Bounds on the charge gap of 7-azaindole in the Hubbard model

The molecule is C₇H₆N₂, with the SMILES c1cnc2[nH]ccc2c1. Its nine heavy atoms, numbered in that order, have one π orbital each, and the 10 bonds are 1–2–…–9, 1–9 and 4–8. The Hamiltonian is H = −t Σ hᵢⱼ + Σ εᵢnᵢ + U Σ nᵢ↑nᵢ↓, where hᵢⱼ = Σσ (c†ᵢσ cⱼσ + h.c.) hops along a bond. Here t = 1 and U = 4, so energies are in units of t. The site energy εᵢ is −0.5 on nitrogen 3, −3.5 on nitrogen 5, and 0 elsewhere.

E(N) is the lowest energy of this finite lattice model with N π electrons and any spin. We bound Δ = E(11) + E(9) − 2E(10), the model's ionization energy less its electron affinity.

Bounds are rounded outwards (lower ones down, upper ones up). Differences and percentages come from the printed numbers.

The Hückel levels are −4.062, −2.089, −1.469, −1.017, −0.647, 0.728, 1.048, 1.403 and 2.105, so 10 free electrons close a shell below a gap of 1.375. Atom by atom, the frontier orbitals are (0.08, 0.36, 0.15, −0.34, −0.08, 0.58, 0.46, −0.28, −0.30) at −0.647 and (0.10, 0.44, −0.42, 0.07, 0.09, −0.45, 0.24, 0.28, −0.51) at 0.728.

energy | N = 9 | N = 10 | N = 11 | second difference
free electrons | −17.921 | −18.568 | −17.840 | 1.375
least interaction energy | 0 | 4 | 8 | 0
best determinant found (upper bounds) | −9.126 | −7.856 | −4.661 | 1.925
Lanczos vector (upper bounds) | −10.228 | −8.978 | −5.847 | 1.881

The Lanczos vectors have spins 1/2, 0 and 1/2. To prove Δ > 0, lower bounds on E(9) and E(11) must add up to more than 2×(−8.978) = −17.956. For each N we minimize ⟨H⟩ over moments for which ⟨A†B⟩ is a positive semidefinite matrix and ⟨A†(Σnᵢ − N)⟩ = 0, and verify the dual solution in interval arithmetic. For N = 9 and 11 every multiplet has a member with total Sᶻ = ½, so that is fixed too. Rung 0 draws A and B from 1, cᵢσ, nᵢ, nᵢ↑nᵢ↓, cᵢ↑cᵢ↓ and the spins Sᵢ, and each later rung adds a family, all together with adjoints, spin-rotated images and i ↔ j.

rung | added | most moments | seconds | E(9) ≥ | E(10) ≥ | E(11) ≥ | Δ ≥ | Δ ≤
0 | – | 495 | 0.6 | −15.838 | −14.536 | −9.830 | −7.712 | 12.997
1 | nᵢ↓cᵢ↑ on the 9 atoms | 711 | 1.1 | −11.220 | −9.677 | −6.771 | −0.035 | 3.279
2 | Sᶻᵢcⱼ↑ + S⁻ᵢcⱼ↓ on the 10 bonds | 1644 | 7.3 | −10.737 | −9.296 | −6.261 | 0.958 | 2.517
3 | Sᶻᵢcₖ↑ + S⁻ᵢcₖ↓ on the 13 pairs i, k two bonds apart | 3859 | 60 | −10.591 | −9.171 | −6.176 | 1.189 | 2.267

Rung 2 is the first to prove Δ > 0. By the last, 10 electrons are favoured over both 9 and 11 for every chemical potential between −8.978 + 10.591 = 1.613 and −6.176 + 8.978 = 2.802. The last brackets on the three energies are 0.363, 0.193 and 0.329 wide, which makes that on Δ 1.078 wide, or 57% of the trial states' |Δ|.

Rung 2 gives these bounds when it is told less about the sector.

rung 2 with | E(9) ≥ | E(10) ≥ | E(11) ≥ | Δ ≥ | Δ ≤
no condition on Sᶻ | −10.804 | −9.296 | −6.314 | 0.838 | 2.517
only ⟨Σnᵢ⟩ = N | −10.804 | −9.296 | −6.314 | 0.838 | 2.517

These are some of the last rung's uncertified moments, with the trial states' in brackets.

moment | N = 9 | N = 10 | N = 11
⟨n₁⟩ | 0.944 (0.978) | 1.013 (1.008) | 1.122 (1.092)
⟨n₂⟩ | 0.929 (0.941) | 1.000 (0.993) | 1.137 (1.154)
⟨n₃⟩ | 0.994 (1.011) | 1.079 (1.075) | 1.243 (1.294)
⟨n₄⟩ | 0.890 (0.903) | 1.006 (1.006) | 1.116 (1.076)
⟨n₅⟩ | 1.578 (1.568) | 1.797 (1.810) | 1.849 (1.838)
⟨n₆⟩ | 0.873 (0.796) | 1.025 (1.028) | 1.110 (1.104)
⟨n₇⟩ | 0.929 (0.901) | 1.043 (1.046) | 1.129 (1.121)
Σ⟨nᵢ↑nᵢ↓⟩ | 1.254 (1.332) | 1.820 (1.869) | 2.509 (2.598)